Handy–Bessis bounds for a superconducting island with Josephson energy 10 cos φ − 15 cos 3φ + 6 sin 3φ

A superconducting island has H = 4n² + V in units of its charging energy e²/2C, with V = 10 cos φ − 15 cos 3φ + 6 sin 3φ. The phase φ has period 2π, and n = −i d/dφ counts Cooper pairs, with no cut-off. V has a local minimum of −22.4 at φ ≈ −2.27; a local minimum of −20.3 at φ ≈ 2.03; a local minimum of −6.24 at φ ≈ −0.136; a local maximum of 6.24 at φ ≈ 3.01; a local maximum of 20.3 at φ ≈ −1.11; a local maximum of 22.4 at φ ≈ 0.868. Bound the lowest level, E₀.

Bounds, including derived ones, are rounded outwards (lower ones down, upper ones up). Widths come from the printed numbers.

The lowest state has no node, so cₜ = ∫ψ cos tφ dφ and sₜ = ∫ψ sin tφ dφ are the moments of a positive measure. For a test function h, (H − E)h = R with
  R = −4h″ + (10 cos φ − 15 cos 3φ + 6 sin 3φ − E)h.
At E = E₀, ∫Rψ dφ = 0. Taking h = cos tφ and sin tφ gives
  −7.5cₜ₊₃ + 5cₜ₊₁ + [4t² − E]cₜ + 5cₜ₋₁ − 7.5cₜ₋₃ + 3sₜ₊₃ − 3sₜ₋₃ = 0
  −3cₜ₊₃ + 3cₜ₋₃ − 7.5sₜ₊₃ + 5sₜ₊₁ + [4t² − E]sₜ + 5sₜ₋₁ − 7.5sₜ₋₃ = 0
With c₀ = 1, in terms of E, c₁, s₁, c₂, s₂ and c₃,
  s₃ = (E − 10c₁ + 15c₃)/6
  s₄ = (−20 − 16c₁ + 4Ec₁ + 40s₁ − 10Es₁ + 40c₂ + 113s₂)/87
  c₄ = (50 + 40c₁ − 10Ec₁ + 16s₁ − 4Es₁ − 13c₂ + 80s₂)/87
  s₅ = (25E − 130c₁ + 339s₁ − 192c₂ + 12Ec₂ + 480s₂ − 30Es₂ + 315c₃)/261
  c₅ = (10E − 139c₁ + 240s₁ + 480c₂ − 30Ec₂ + 192s₂ − 12Es₂ + 300c₃)/261

Their Toeplitz matrix must be positive. Where that fails, some h has R > 0, which the integral above forbids at E₀. At E = −14,
  h = 4.4 + sin φ + cos 3φ − sin 3φ
  h″ = −sin φ − 9 cos 3φ + 9 sin 3φ
  R = 51.1 + 44 cos φ + 18 sin φ + 8 cos 2φ + 7.5 sin 2φ − 16 cos 3φ − 23.6 sin 3φ + 2 cos 4φ − 12.5 sin 4φ − 4.5 cos 6φ + 10.5 sin 6φ
R is positive, with minimum 0.94 at φ ≈ 2.16. As h > 0 too, the local energy E + R/h exceeds E, and E₀ > −14 (Barta).
The table has the best bounds found as more moments are used, each with an exactly checked h. Diagonalization guides the search for E. The interval's width is relative to the first excitation energy, E₁ − E₀ ≈ 3.30.

moments up to | matrix size | E₀ | width | seconds
harmonic 4 | 5 | [−20.7, 15.5] | 11 | 0.02
harmonic 6 | 7 | [−12.1, 4.2] | 4.9 | 0.02
harmonic 8 | 9 | [−10.3, −6.4] | 1.2 | 0.04
harmonic 10 | 11 | [−8.57, −8.21] | 0.11 | 0.05
harmonic 12 | 13 | [−8.410, −8.369] | 0.012 | 0.08
harmonic 14 | 15 | [−8.3916, −8.3872] | 0.0013 | 0.1
harmonic 16 | 17 | [−8.38949, −8.38934] | 4.5×10⁻⁵ | 0.1
harmonic 20 | 21 | [−8.38941156, −8.38941105] | 1.5×10⁻⁷ | 0.3

E₀ is concave in the coefficient of sin 3φ in V, with slope ⟨sin 3φ⟩. The same method gives E₀ ≥ −8.3275943 at 5.7 and E₀ ≥ −8.4539883 at 6.3. The chords to E₀ ≤ −8.38941105 at 6 put ⟨sin 3φ⟩ in [−0.2153, −0.2060], and diagonalization gives −0.2107.

Let E* be the lowest level for V = 5 cos φ − 15 cos 3φ + 6 sin 3φ. With test functions h,
  R = −4h″ + (5 cos φ − 15 cos 3φ + 6 sin 3φ − E)h
  −7.5cₜ₊₃ + 2.5cₜ₊₁ + [4t² − E]cₜ + 2.5cₜ₋₁ − 7.5cₜ₋₃ + 3sₜ₊₃ − 3sₜ₋₃ = 0
  −3cₜ₊₃ + 3cₜ₋₃ − 7.5sₜ₊₃ + 2.5sₜ₊₁ + [4t² − E]sₜ + 2.5sₜ₋₁ − 7.5sₜ₋₃ = 0
  s₃ = (E − 5c₁ + 15c₃)/6
  s₄ = (−10 − 16c₁ + 4Ec₁ + 40s₁ − 10Es₁ + 50c₂ + 88s₂)/87
  c₄ = (25 + 40c₁ − 10Ec₁ + 16s₁ − 4Es₁ − 38c₂ + 70s₂)/87
At E = −10,
  h = 3.3 + cos 3φ − 0.6 sin 3φ
  h″ = −9 cos 3φ + 5.4 sin 3φ
  R = 23.7 + 16.5 cos φ + 2.5 cos 2φ − 1.5 sin 2φ − 3.5 cos 3φ − 7.8 sin 3φ + 2.5 cos 4φ − 1.5 sin 4φ − 5.7 cos 6φ + 7.5 sin 6φ
R is positive, with minimum 0.56 at φ ≈ −2.23. Also h > 0, so E* > −10.
Moments up to harmonic 20 put E* in [−5.41106507, −5.41106440], and E* − E₀ in [2.97834598, 2.97834716].